Sums of squares for the gap of a qutrit chain with a matrix-product ground state

On an infinite chain with the states |0⟩, |1⟩, |2⟩, Ω has amplitudes ⋯A(s₁)A(s₂)⋯, where
A(0) = [[1,0], [−1,1]]
A(1) = [[1,−1], [1,0]]
A(2) = [[1,−1], [−1,−1]]
In H = Σhᵢ, each h projects 2 adjacent sites on the kernel of their density matrix in Ω. Bound the bulk gap Δ.

All bounds are rounded outwards (lower ones down, upper ones up). The percentage width comes from the printed bounds, as does the percentage after “at least”, which is rounded down.

The entries of A(s₁)A(s₂) give the 2-site states that occur in Ω:
(1,1): |00⟩ + |01⟩ + |02⟩ + 2|10⟩ + 2|12⟩ + 2|20⟩ + 2|22⟩
(1,2): −|01⟩ − |02⟩ − |10⟩ − |11⟩ − |20⟩ − |21⟩
(2,1): −2|00⟩ − 2|02⟩ + |10⟩ + |11⟩ + |12⟩ − 2|21⟩
(2,2): |00⟩ + |01⟩ − |11⟩ − |12⟩ − |20⟩ + |21⟩ + 2|22⟩
They span 4 of 9 dimensions. Products of length 2 span all 2×2 matrices and 3 sites have exactly 4 zero-energy states. So on any longer stretch those differ only by their end indices, and Ω is the infinite chain's only one. The range of h is the orthogonal complement, spanned by these vectors:
|00⟩ − |01⟩ + |10⟩ + |11⟩ − |20⟩
|00⟩ + |01⟩ − |10⟩ + |11⟩ − |21⟩
|01⟩ − |02⟩ − |11⟩ + |12⟩ + |21⟩ − |22⟩
|01⟩ + |02⟩ + |10⟩ − |11⟩ − |20⟩ − |21⟩ − |22⟩
|00⟩ − |02⟩ − 2|12⟩ + 2|20⟩ − |21⟩

The transfer map E(X) = ΣA(s)XA(s)ᵀ is [[3,−2,−2,2], [−1,0,0,1], [−1,0,0,1], [3,0,0,2]] on X₁₁,X₁₂,X₂₁,X₂₂. From (x + 2)x(x − 2)(x − 5) = 0 its top eigenvalue is λ = 5, with left eigenvector L = [[5,−2], [−2,2]] and right R = diag(1, 1). The next in modulus is 2, so the correlation length is 1.09.

One site has density matrix [[13,5,11], [5,8,6], [11,6,14]]/35. A single mode Σₓe^(ikx)(Oₓ − ⟨O⟩)Ω is orthogonal to Ω, so Δ is at most its energy f/S, where f and S are the Fourier sums over all x of ⟨O₀†HOₓ⟩ and of the connected Cₓ = ⟨O₀†Oₓ⟩:
O | ⟨O⟩ | C₀, C₁, C₂ | f | k | S | Δ ≤
|0⟩⟨0| | 13/35 | 286/1225, −8/1225, 44/6125 | 0.341 − (69/15625) cos k | π | 326/1225 | 1.30
|0⟩⟨1| | 1/7 | 51/245, 16/245, 2/245 | 981/4375 + 0.06715 cos k | 0 | 0.3602 | 0.809
|0⟩⟨2| | 11/35 | 369/1225, 26/1225, 137/6125 | 0.3897 + 0.01373 cos k | 0 | 0.4061 | 0.994
|1⟩⟨0| | 1/7 | 86/245, 16/245, 2/245 | 0.2875 + 0.08907 cos k | 0 | 0.5031 | 0.749
|1⟩⟨1| | 8/35 | 216/1225, −29/1225, 86/6125 | 0.2063 − 0.006677 cos k | π | 326/1225 | 0.801
|1⟩⟨2| | 6/35 | 454/1225, −36/1225, 156/6125 | 117/350 − 0.006616 cos k | π | 0.5056 | 0.675
|2⟩⟨0| | 11/35 | 334/1225, 26/1225, 137/6125 | 338/875 + 0.01044 cos k | 0 | 0.3775 | 1.06
|2⟩⟨1| | 6/35 | 244/1225, −36/1225, 156/6125 | 433/1750 − 0.015848 cos k | π | 0.33415 | 0.788
|2⟩⟨2| | 2/5 | 6/25, 0, 0 | 5503/13125 − (16/525) cos k | 0 | 6/25 | 81/50
Optimizing a plane wave of one tensor B that replaces the A's on 1, 2, 3, 4, 5 sites (8, 24, 72, 216, 648 parameters, 3 s) gives Δ ≤ 0.2021, 0.1973, 0.1971, 0.1971, 0.1971 at k = π.

Lower bounds. Let εₘ be the least nonzero level of m consecutive terms with open ends. Terms more than 1 apart commute, so their products are ≥ 0, and ‖h‖ ≤ 1. Squaring the block and adding its translates, as Knabe did, then gives Δ ≥ (mεₘ − 1)/(m − 1). Gosset and Mozgunov's weights j(m + 1 − j) on the terms give (25/21)(ε₄ − 1/5) at m = 4. More flexibly, a semidefinite program makes Σᵢⱼhᵢhⱼ/(m − |i − j|) − γΣhᵢ/m + Y⊗1 − 1⊗Y ≥ 0 on the block, where Y acts on the excited states of m − 1 terms, within each class of strings that they connect. Over all translates Y cancels and only distant products are missing, so H² ≥ γH and Δ ≥ γ.
m | largest matrix | εₘ ≥ | Knabe | Gosset–Mozgunov | unknowns in Y | γ | seconds
2 | 27 | 0.3474 | none | none | 15 | fails (≈ −0.075) | 0.01
3 | 81 | 0.2937 | none | none | 276 | 0.167 | 0.1
4 | 243 | 0.2615 | 0.0153 | 0.0732 | 3003 | 0.1927 | 10

What mattered at m = 3. Each version of that inequality is limited by a worst block state (uncertified), whose products at distance 0, 1, … add up to about the best γ, in units of its energy. With Y = 0 it has 24, 50, 26% of its energy on successive terms, whereas Y forces equal shares.
version | products by distance | γ
Y = 0 | 1.000, −1.060, 0.008 | none
no products beyond distance 1 | 1.0000, −0.9665 | 0.0334
full | 1.000, −0.846, 0.014 | 0.167

So 0.1927 ≤ Δ ≤ 0.1971, a width of 2.2% of the upper bound. The level ε₄ exceeds Δ by at least 32%. A ring of 9 sites has gap 0.220 (uncertified), but these bounds are for the infinite chain.